An electron in a nanocrystal of cubic symmetry with 24 facets

In nm, the crystal is cut out by 2x + y + z ≤ 9, with its images under every permutation and sign change of x, y and z. Bound the lowest eigenvalue λ of the continuum −∇² with hard walls, and the confinement energy 38.1λ/m meV for an effective mass of m = 0.04 electron masses.

Bounds are rounded outwards (lower ones down, upper ones up). Gaps, percentages and energies in meV come from the printed bounds.

facet | copies | corners | area | distance from (0, 0, 0) | copies×area/distance
2x + y + z = 9 | 24 | (9/2, 0, 0), (3, 3, 0), (9/4, 9/4, 9/4), (3, 0, 3) | 27√6/8 | 3√6/2 | 54

The volume is 243, and a ball of that volume has a lower level (Faber–Krahn), so λ ≥ 0.6585. A trial state that is constant on scaled copies of the surface gives λ ≤ π²Σ(area/distance)/(3×volume) ≈ π²×54.000/(3×243.00), at most 0.7311.

The section at height z or −z has the area S = 54 − 12z + 2z²/3 for 0 ≤ z ≤ 9/4, 36z − 10z² for 9/4 ≤ z ≤ 3 and 162 − 72z + 8z² for 3 ≤ z ≤ 9/2. By Faber–Krahn in the plane it costs at least V = (2.4048255…)²π/S, so the lowest level of −f″ + Vf is a lower bound. With each slab's least V, integrate −f″ + Vf = 0.597f downwards from f(9/2) = 0:

down to z | largest S | V ≥ | −f′/f
4.25 | 0.5000 | 36.3 | 6.61
4 | 2.000 | 9.08 | 3.49
3.75 | 4.500 | 4.03 | 2.37
3.5 | 8.000 | 2.27 | 1.76
3.25 | 12.50 | 1.45 | 1.38
3 | 18.00 | 1.00 | 1.10
2.75 | 23.38 | 0.777 | 0.899
2.5 | 27.50 | 0.660 | 0.747
2.25 | 30.38 | 0.598 | 0.630
2 | 32.67 | 0.556 | 0.535
1.75 | 35.04 | 0.518 | 0.454
1.5 | 37.50 | 0.484 | 0.383
1.25 | 40.04 | 0.453 | 0.316
1 | 42.67 | 0.425 | 0.253
0.75 | 45.38 | 0.400 | 0.191
0.5 | 48.17 | 0.377 | 0.130
0.25 | 51.04 | 0.355 | 0.067
0 | 54.00 | 0.336 | 0.0012

With no node and f still growing at the middle, λ ≥ 0.597. Among states even under x → −x, y → −y and z → −z, Liu's Crouzeix–Raviart bound (9660 faces) puts the first two levels above 0.642 and 1.91. Given the second, Lehmann–Goerisch turns each Ritz upper bound into a lower one, here with polynomials on 54 tetrahedra:

degree | functions | lower | upper | gap/upper | time
2 | 79 | 0.667 | 0.681 | 2.1% | 20 ms
3 | 258 | 0.67189 | 0.67264 | 0.11% | 30 ms
4 | 602 | 0.67213 | 0.67232 | 0.028% | 70 ms
6 | 2001 | 0.672206 | 0.672238 | 0.0048% | 0.5 s

With 0.672206 ≤ λ ≤ 0.672238, the energy is 640.276 to 640.307 meV, of which Faber–Krahn proves 98% and the slices 89%. The lowest level that is odd under x → −x lies in [1.37285, 1.37340], by the same method, so it is 667.33 to 667.89 meV higher.